Ground-state bootstrap of a circuit of five Josephson junctions on three islands

Superconducting islands 1, 2 and 3 and the ground, 0, are joined by the junctions 1–2, 1–3 (area 2, two pairs at a time), 2–0 (area 0.75, two pairs at a time), 2–3 (flux phase π) and 3–0. A junction of the default area, 1, has capacitance C and Josephson energy 10, in units of e²/2C. H = 4nᵀc⁻¹n + V, where c is the capacitance matrix in units of C, nⱼ = −i ∂/∂φⱼ counts Cooper pairs, with no cut-off, and
  V = −10 cos φ₃ − 10 cos(φ₁ − φ₂) − 7.5 cos 2φ₂ + 10 cos(φ₂ − φ₃) − 20 cos(2φ₁ − 2φ₃).
Bound the ground energy E₀ on both sides.

Bounds are rounded outwards (lower ones down, upper ones up). Gaps and growth factors come from the printed numbers.

Here c = [3, −1, −2; −1, 2.75, −1; −2, −1, 4], so the charging energy is (40n₁² + 48n₁n₂ + 52n₁n₃ + 32n₂² + 40n₂n₃ + 29n₃²)/11. The ground state is invariant under (φ₁, φ₂, φ₃) → (−φ₁, −φ₂, −φ₃). For an angle θ, write i[H, θ] = 2κm with [θ, m] = i, and V′ = i[m, V]. The stationarity of m sin tθ is the recursion 2κt⟨m cos tθ m⟩ = ⟨V′ sin tθ⟩ − ½κt³⟨cos tθ⟩. For instance, at t = 1:
  θ = 2φ₁ − 2φ₃: κ = 68/11, m = (14n₁ + 4n₂ − 3n₃)/34, V′ = (−15 sin φ₃ + 50 sin(φ₁ − φ₂) + 30 sin 2φ₂ − 35 sin(φ₂ − φ₃) + 340 sin(2φ₁ − 2φ₃))/17
    ⟨m cos θ m⟩ = (3740 + 165⟨cos(2φ₁ − φ₃)⟩ − 1156⟨cos(2φ₁ − 2φ₃)⟩ − 385⟨cos(2φ₁ − φ₂ − φ₃)⟩ + 550⟨cos(φ₁ + φ₂ − 2φ₃)⟩ − 165⟨cos(2φ₁ − 3φ₃)⟩ − 550⟨cos(3φ₁ − φ₂ − 2φ₃)⟩ − 330⟨cos(2φ₁ + 2φ₂ − 2φ₃)⟩ + 385⟨cos(2φ₁ + φ₂ − 3φ₃)⟩ + 330⟨cos(2φ₁ − 2φ₂ − 2φ₃)⟩ − 3740⟨cos(4φ₁ − 4φ₃)⟩)/4624
  θ = φ₁ − φ₂: κ = 24/11, m = (8n₁ − 4n₂ + 3n₃)/12, V′ = (15 sin φ₃ + 60 sin(φ₁ − φ₂) − 30 sin 2φ₂ + 35 sin(φ₂ − φ₃) + 100 sin(2φ₁ − 2φ₃))/6
    ⟨m cos θ m⟩ = (660 + 330⟨cos(φ₁ + φ₂)⟩ − 385⟨cos(φ₁ − φ₃)⟩ − 144⟨cos(φ₁ − φ₂)⟩ − 165⟨cos(φ₁ − φ₂ + φ₃)⟩ + 165⟨cos(φ₁ − φ₂ − φ₃)⟩ − 660⟨cos(2φ₁ − 2φ₂)⟩ + 1100⟨cos(φ₁ + φ₂ − 2φ₃)⟩ + 385⟨cos(φ₁ − 2φ₂ + φ₃)⟩ − 330⟨cos(φ₁ − 3φ₂)⟩ − 1100⟨cos(3φ₁ − φ₂ − 2φ₃)⟩)/576

For a real periodic F, H is the local energy ε = (H exp F)/exp F plus a positive form in the operators ∂ⱼ − ∂ⱼF. Take
  F = 1.1 cos φ₃ + 1.1 cos(φ₁ − φ₂) + 0.4 cos 2φ₂ − 1.1 cos(φ₂ − φ₃) + cos(2φ₁ − 2φ₃)
  ∂₁F = −1.1 sin(φ₁ − φ₂) − 2 sin(2φ₁ − 2φ₃)
  ∂₂F = 1.1 sin(φ₁ − φ₂) − 0.8 sin 2φ₂ + 1.1 sin(φ₂ − φ₃)
  ∂₃F = −1.1 sin φ₃ − 1.1 sin(φ₂ − φ₃) + 2 sin(2φ₁ − 2φ₃)
  ε = (−17802 + 2178 cos φ₂ − 15620 cos φ₃ − 1408 cos(φ₁ + φ₂) + 3388 cos(φ₁ − φ₃) − 16720 cos(φ₁ − φ₂) − 6260 cos 2φ₂ + 2112 cos(φ₂ + φ₃) + 17380 cos(φ₂ − φ₃) + 3509 cos 2φ₃ − 1320 cos(2φ₁ − φ₃) + 1452 cos(φ₁ − φ₂ + φ₃) − 1452 cos(φ₁ − φ₂ − φ₃) + 3520 cos(2φ₂ + φ₃) − 3520 cos(2φ₂ − φ₃) − 2178 cos(φ₂ − 2φ₃) − 30400 cos(2φ₁ − 2φ₃) + 3080 cos(2φ₁ − φ₂ − φ₃) + 2904 cos(2φ₁ − 2φ₂) − 4400 cos(φ₁ + φ₂ − 2φ₃) − 3388 cos(φ₁ − 2φ₂ + φ₃) + 1408 cos(φ₁ − 3φ₂) + 2048 cos 4φ₂ − 2112 cos(3φ₂ − φ₃) + 2541 cos(2φ₂ − 2φ₃) + 1320 cos(2φ₁ − 3φ₃) + 4400 cos(3φ₁ − φ₂ − 2φ₃) + 1280 cos(2φ₁ + 2φ₂ − 2φ₃) − 3080 cos(2φ₁ + φ₂ − 3φ₃) − 1280 cos(2φ₁ − 2φ₂ − 2φ₃) + 6800 cos(4φ₁ − 4φ₃))/2200
A sum of squares proves ε ≥ −41, so E₀ ≥ −41.

At level L, an operator O combines products of up to L of V's exponentials, and of up to L − 1 with one nⱼ. Every state has ⟨O†O⟩ ≥ 0, and the ground state is stationary and has ⟨O†[H, O]⟩ ≥ 0 too. The least and greatest ⟨H⟩ that they allow bound E₀, by exactly checked semidefinite duals. The gap is from the lower bound to the best trial energy, relative to the zero-point energy, E₀ − min V ≈ 18.7.

L | operators | lower, from ⟨O†O⟩ alone | lower | upper | gap | seconds
1 | 14 | −40.8 | −40.4 | none | 0.083 | 0.1
2 | 94 | −38.8485 | −38.84675 | −17.8 | 3.4×10⁻⁵ | 70

Trial states give E₀ ≤ −28.3 (a product state) and E₀ ≤ −38.84612 (all |nⱼ| ≤ 13). With constraints left out at level 2:

restriction | lower | distance from the best trial energy grows by
only multiples of one term's angle | −38.868 | ×35
⟨O†[H, O]⟩ ≥ 0 only at level 1, stationarity kept | −38.8484 | ×3.6
no product of two exponentials | −38.903 | ×90

The constraints bound other means too. The last two columns are uncertified.

mean of | certified at level 2, with ⟨H⟩ ≤ the trial energy | an optimum of ⟨O†O⟩ ≥ 0 at level 1 | product state
cos(φ₁ − φ₂) | [0.89421, 0.89437] | 0.89 | 0.82
cos(2φ₁ − 2φ₃) | [0.81094, 0.81106] | 0.81 | 0.50

The harmonic approximation min V + ½Σω, with min V ≈ −57.5 and ω ≈ 8.94, 14.14, 16.62, gives −37.65, which is provably too high.